Moment hierarchy for the spin-1 Heisenberg model on the square lattice with third-neighbour bonds, J = (1, 0.6)

Spins 1 sit on the infinite square lattice with third-neighbour bonds. Its 2D cell has one site (A), and A(1,0) is A shifted by (1,0) cells. Each cell's four bonds form two symmetry classes:
class 1, J₁ = 1: A–A(1,0), A–A(0,1) (first neighbours, making a connected net)
class 2, J₂ = 0.6: A–A(2,0), A–A(0,2) (third neighbours, making separate nets)
H = Σ J Sᵢ·Sⱼ counts each bond once, with ħ = 1. Bound the ground-state energy per site, e.

Bounds and proved ranges are rounded outwards (lower ends down, upper ends up). Gaps and percentages come from the printed numbers.

Let c₁, c₂ be the means of ⟨S·S⟩ over each class. Then e = 2c₁ + 1.2 c₂. Squares give a first bound. Their four-spin terms cancel by S×S = iS, and an unbonded pair is given its extreme S·S.
Let S be A's spin, and L₁ the sum over A(1,0), A(−1,0), A(0,1), A(0,−1) and L₂ the sum over A(2,0), A(−2,0), A(0,2), A(0,−2). For U = −5.65 S − L₁ − 0.54 L₂ + iS×(L₁ + 0.54 L₂) and V = 5.65 + S·(L₁ + 0.54 L₂),
  0 ≤ U†·U + V² = 95.7675 + 30.9 S·L₁ + 17.4312 S·L₂ + 3L₁² + 3.24 L₁·L₂ + 0.8748 L₂².
On average S·L₁ = 4c₁, S·L₂ = 4c₂, L₁² ≤ 16 + 4c₂, L₁·L₂ ≤ 12 + 4c₁ and L₂² ≤ 20, so 136.56 c₁ + 81.7248 c₂ ≥ −200.1435.
Multiplying by 0.01465 gives e ≥ −2.93211 + R, with the remainder R = −0.00061 c₁ + 0.00274 c₂ (rounded away from zero). Since c₁ ≤ 1 and c₂ ≥ −2, R ≥ −0.00609. So e ≥ −2.9382.

Any state bounds e from above. These repeat a unit along the given cell vectors, perhaps with commuting or disjoint gates on top, so that interval arithmetic can evaluate them on the infinite lattice.
optimized unit | repeated by | e ≤
three unentangled spins | (1,1) (1,−2) | −1.6 + 10⁻⁶
three spins with 12 commuting gates exp(−iθSᶻSᶻ), one a bond, in local axes | (1,1) (1,−2) | −1.8219
one 9-site cluster | (3,0) (0,3) | −1.7593
one 9-site cluster joined by three 3-site gates | (3,0) (0,3) | −1.8135

The matrix ⟨P†Q⟩ over any list of operators is positive semidefinite in every state. A ground state averaged over symmetries keeps its energy, so entries can be equated under translations and 8 point operations, and many vanish or coincide by spin symmetries and time reversal. Optimizing over the remaining entries, or moments, is a semidefinite program, whose dual certificate is verified in interval arithmetic. The list is centred on A, with 1 included, and reach is the sum of an operator's sites' distances from the centre, in bonds. For example, with A, A(1,0), A(2,0) as sites 0 to 2, the matrix's real part, summed over components, includes
P \ Q | S₀ | S₁ | S₂ | iS₀×S₁ | iS₀×S₂
S₀ | 2 | c₁ | c₂ | −c₁ | −c₂
S₁ | c₁ | 2 | c₁ | c₁ | 0
S₂ | c₂ | c₁ | 2 | 0 | c₂
iS₀×S₁ | −c₁ | c₁ | 0 | 4 − c₁ − ⟨(S₀·S₁)²⟩ | 2c₁ − Re⟨(S₀·S₁)(S₀·S₂)⟩
iS₀×S₂ | −c₂ | 0 | c₂ | 2c₁ − Re⟨(S₀·S₁)(S₀·S₂)⟩ | 4 − c₂ − ⟨(S₀·S₂)²⟩

rung | operators added (how many) | moments | e ≥ | relative gap to −1.8219 | uncertified c₁, c₂ | seconds
1 | Sᵢ to reach 1 (9) | 7 | −3.2334 | 77% | −0.83, −1.31 | <0.1
2 | Sᵢ to reach 3 (73) | 45 | −3.2334 | 77% | −0.83, −1.31 | <0.1
3 | Sᵢ·Sⱼ on bonds to reach 4 (86) | 171 | −3.2334 | 77% | −0.83, −1.31 | 0.1
4 | Sᵢ×Sⱼ on bonds to reach 3 (58) | 324 | −2.1255 | 17% | −0.68, −0.64 | 0.3
5 | rank-2 SᵢSⱼ on bonds to reach 3 (58) | 324 | −2.1255 | 17% | −0.68, −0.64 | 0.4
6 | products of spins two steps apart to reach 2 (138) | 938 | −2.0557 | 13% | −0.65, −0.63 | 2
7 | three-spin products to reach 2 (112) | 1280 | −2.0384 | 12% | −0.64, −0.63 | 3
8 | Sᵢ to reach 5 (201); Sᵢ·Sⱼ on bonds to reach 7 (362); Sᵢ×Sⱼ on bonds to reach 4 (86); rank-2 SᵢSⱼ on bonds to reach 4 (86); products of spins two steps apart to reach 3 (306) | 4369 | −2.0191 | 11% | −0.64, −0.62 | 57
Rank 2 is the symmetric traceless part of the tensor product, and pairs two steps apart get all three products. Three-spin products live on connected triples, as Sᵢ(Sⱼ·Sₖ) and Sᵢ·(Sⱼ×Sₖ). The levels of a four-arm star require 4c₂ ≥ −5, but rungs 1, 2 and 3 have −5.24, −5.24 and −5.24. Rung 4 has −2.56.

Starting from rung 7's −2.0384, each group of operators is either dropped or extended by one shell, and the extensions' gains were used to choose rung 8:
operators | e ≥ if dropped | next reach (how many) | moments | e ≥ if extended
Sᵢ | −2.1417 | 4 (129) | 1839 | −2.0327
Sᵢ·Sⱼ on bonds | −2.0668 | 5 (178) | 1622 | −2.0374
Sᵢ×Sⱼ on bonds | −2.1301 | 4 (86) | 1453 | −2.0367
rank-2 SᵢSⱼ on bonds | −2.0384 | 4 (86) | 1453 | −2.0384
products of spins two steps apart | −2.0832 | 3 (306) | 1916 | −2.0308
three-spin products | −2.0557 | not run | – | –
Dropping Sᵢ costs most, 0.1033 or 48% of that rung's gap. Of the extensions that were run, that of products of spins two steps apart gains most, 0.0076 or 3.5% of that rung's gap.

Rung 8 raises the −2.9382 worked out above to −2.0191, with a separate certificate that isn't printed. So −2.0191 ≤ e ≤ −1.8219, which is 0.2219 to 0.4191 below the unentangled state's −1.6. Diagonalizing 11 sites with periods (3,−2) (1,3) gives an uncertified −1.6870, which the upper bound rules out for the infinite lattice. Minimizing and maximizing a mean under rung 7 and e ≤ −1.8219 bounds it too.
symmetry-averaged mean | rung 8, uncertified | best trial state | proved range
c₁ | −0.638 | −0.596 | −1.013 to −0.248
c₂ | −0.618 | −0.525 | −1.105 to 0.169
S·S on A–A(1,1) (2 steps) | 0.235 | not run | −0.053 to 0.596
S·S on A–A(2,1) (2 steps) | 0.244 | not run | −0.213 to 0.419
S·S on A–A(3,1) (3 steps) | −0.378 | not run | −0.736 to 0.215
S·S on A–A(3,2) (3 steps) | −0.492 | not run | −0.940 to 0.588
S·S on A–A(3,3) (4 steps) | 0.798 | not run | not run

At other values of the spin S, rung 7 and a state with commuting gates, its repeating unit and angles chosen afresh for each row, give these bounds, beside the rung's uncertified means, all divided by S²:
S | e/S² ≥ | e/S² ≤ | relative gap | c₁ | c₂ | S·S on A–A(1,1)
1/2 | −2.4892 | −2.0438 | 22% | −0.91 | −0.56 | 0.30
3/2 | −1.8889 | −1.7478 | 8.1% | −0.55 | −0.65 | 0.21
2 | −1.8166 | −1.7108 | 6.2% | −0.52 | −0.65 | 0.20
5/2 | −1.7741 | −1.6886 | 5.1% | −0.49 | −0.66 | 0.19
3 | −1.7463 | −1.6738 | 4.3% | −0.48 | −0.66 | 0.19